A lower bound from overlapping impurity models for a 12-site piece of the square lattice in the attractive Hubbard model

The sites, with one orbital each, lie on a square grid:

     1   2
 3   4   5
 6       7   8
 9  10  11  12

The 14 nearest-neighbour bonds are 1–2, 3–4–5, 7–8, 9–10–11–12, 1–4, 2–5, 3–6, 5–7, 6–9, 7–11 and 8–12. The Hamiltonian is H = −Σ tᵢⱼhᵢⱼ + U Σ nᵢ↑nᵢ↓, where hᵢⱼ = Σσ (c†ᵢσ cⱼσ + h.c.) hops along a bond. The hopping tᵢⱼ is −0.3 on the diagonals 1–3, 1–5, 2–4, 4–6, 4–7, 5–8, 6–10, 7–10, 7–12 and 8–11, and 1 on the other bonds, with U = −3.

We bound E₀, the lowest energy of this finite lattice model with 10 electrons, by writing H as small impurity models plus free electrons.

Bounds are rounded outwards (lower ones down, upper ones up, after a tiny safety margin that can shift even round values). Gaps and their percentages come from the printed numbers.

The one-electron levels are −1.974, −1.784, −1.568, −1.125, −0.861, −0.646, 0.005, 0.207, 0.716, 1.758, 2.255 and 3.018, so 10 free electrons close a shell below a gap of 0.215. The best determinant found gives −21.990 and a Lanczos vector of spin 0 over 627,264 determinants gives E₀ ≤ −23.171. The difference, 1.181, serves as the correlation energy.

Let P be the spin-summed density matrix of free electrons at a temperature τ. For τ = 1, the best of seven tried for single sites, the chemical potential is −0.62 and the occupations, each rounded from its full value, are 1.59, 1.53, 1.44, 1.25, 1.12, 1.01, 0.70, 0.61, 0.42, 0.17, 0.11 and 0.05. In P, site i is tied to just one other orbital, its bath fᵢ ∝ Σ Pᵢⱼcⱼ over j ≠ i. Since −3n↑n↓ = −1.5(n − 1)² − 1.5(n − 1), we take from H, for each site, the two-orbital piece −1.5(nᵢ − 1)² − vΣσ(c†ᵢσfᵢσ + h.c.) + a(nᵢ − 1) + b(Σσ f†ᵢσfᵢσ − 1), with fᵢ normalized. What remains has no interaction, and the lowest energies of all the parts add up to a lower bound, although the fᵢ overlap. A piece's lowest energy is taken over all electron numbers. Below, fᵢ is row i of 100P, rounded and without its smallest entries; v, a and b are tuned; and the slack is the piece's mean in the trial state less its bound.

site | fᵢ ∝ | v | a | b | energy ≥ | slack
1 | 36c₂ + 32c₄ − 7c₃ − 5c₇ − 4c₆ − 2c₅ | 0.53 | 0.32 | 0.24 | −2.0601 | 0.078
2 | 36c₁ + 34c₅ − 6c₃ + 5c₇ − 2c₄ − 2c₈ | 0.5 | 0.3 | 0.22 | −2.0201 | 0.079
3 | 38c₆ + 36c₄ − 7c₁ − 6c₂ + 6c₅ + 5c₉ − 3c₁₀ − 2c₇ | 0.58 | 0.34 | 0.3 | −2.1401 | 0.072
4 | 36c₃ + 32c₁ + 31c₅ − 7c₆ − 7c₇ − 3c₈ − 3c₉ − 2c₂ + 2c₁₀ − 2c₁₁ | 0.6 | 0.3 | 0.37 | −2.1707 | 0.120
5 | 35c₇ + 34c₂ + 31c₄ − 7c₈ + 6c₃ + 5c₁₁ − 5c₁₂ − 2c₁ − 2c₆ − 2c₁₀ | 0.63 | 0.35 | 0.36 | −2.2165 | 0.105
6 | 38c₃ + 38c₉ − 7c₄ − 7c₁₀ − 4c₁ − 3c₁₁ − 2c₅ + 2c₇ | 0.65 | 0.39 | 0.37 | −2.2601 | 0.080
7 | 35c₅ + 33c₈ + 31c₁₁ − 7c₄ − 7c₁₀ − 5c₁ + 5c₂ − 2c₃ + 2c₆ − 2c₉ − 2c₁₂ | 0.66 | 0.32 | 0.38 | −2.2717 | 0.119
8 | 36c₁₂ + 33c₇ − 7c₅ − 6c₁₀ − 3c₄ − 2c₂ − 2c₁₁ | 0.55 | 0.33 | 0.26 | −2.0901 | 0.090
9 | 38c₆ + 38c₁₀ + 5c₃ + 4c₁₁ − 3c₄ − 2c₇ | 0.65 | 0.41 | 0.35 | −2.2601 | 0.071
10 | 38c₉ + 37c₁₁ − 7c₆ − 7c₇ − 6c₈ + 5c₁₂ − 3c₃ + 2c₄ − 2c₅ | 0.61 | 0.35 | 0.3 | −2.1849 | 0.080
11 | 37c₁₀ + 34c₁₂ + 31c₇ + 5c₅ + 4c₉ − 3c₆ − 2c₄ − 2c₈ | 0.65 | 0.37 | 0.38 | −2.2510 | 0.092
12 | 36c₈ + 34c₁₁ − 5c₅ + 5c₁₀ − 2c₇ | 0.55 | 0.34 | 0.25 | −2.0921 | 0.096

The 12 pieces add up to at least −26.0175. H's one-body matrix less theirs has eigenvalues e = −1.2762, −1.1298, −0.9484, −0.7242, −0.6911, −0.6901, −0.6876, −0.6693, −0.6266, −0.5459, −0.2017 and 0.2909, and the remainder is Σ e(n − 1) over those orbitals, plus (U/2)(10 − 12) = 3. With 10 electrons Σ e(n − 1) is at least −1.640, so E₀ ≥ 3 − 1.64 − 26.0175 = −24.6575. The 12 pieces' slacks add up to 1.082, which is 73% of the 1.4865 between this and the upper bound. The pieces take so much hopping that the gap at the Fermi level shrinks from 0.215 to almost nothing in the remainder.

With P unrounded, τ sets how far the baths reach. A piece can also be a bond with its baths (orthogonalized to it and each other), any one-body terms and tuned shares of U. Each bound is found and verified in about 0.4 s for sites and 1.5 s for bonds, and gaps are shares of the correlation energy.

τ | neighbours' share of Σ Pᵢⱼ², i ≠ j | E₀ ≥ from 12 sites | gap | E₀ ≥ from 14 bonds | gap
0.1 | 79% | −25.855 | 227% | −24.760 | 135%
0.2 | 83% | −25.419 | 190% | −24.451 | 108%
0.3 | 86% | −25.165 | 169% | −24.247 | 91%
0.5 | 91% | −24.870 | 144% | −23.989 | 69%
0.7 | 94% | −24.696 | 129% | −23.868 | 59%
1 | 96% | −24.597 | 121% | −23.833 | 56%
2 | 96% | −24.671 | 127% | −23.951 | 66%

Without baths, the bounds and gaps are −29.625 (546%) for sites, −27.686 (382%) for bonds, −25.698 (214%) for triples and −24.514 (114%) for connected sets of four. At best, −23.833 ≤ E₀ ≤ −23.171. At other U, the best of those temperatures give:

U | best determinant | E₀ ≤ | τ | E₀ ≥ from sites | gap | τ | E₀ ≥ from bonds | gap
−0.5 | −15.692 | −15.745 | 0.1 | −16.039 | 555% | 0.1 | −15.866 | 228%
−1 | −16.776 | −16.987 | 0.3 | −17.606 | 293% | 0.1 | −17.314 | 155%
−2 | −19.071 | −19.842 | 0.7 | −20.986 | 148% | 0.7 | −20.409 | 74%
−4 | −25.554 | −26.900 | 1 | −28.516 | 120% | 1 | −27.583 | 51%
−8 | −42.950 | −44.124 | 2 | −45.577 | 124% | 2 | −44.602 | 41%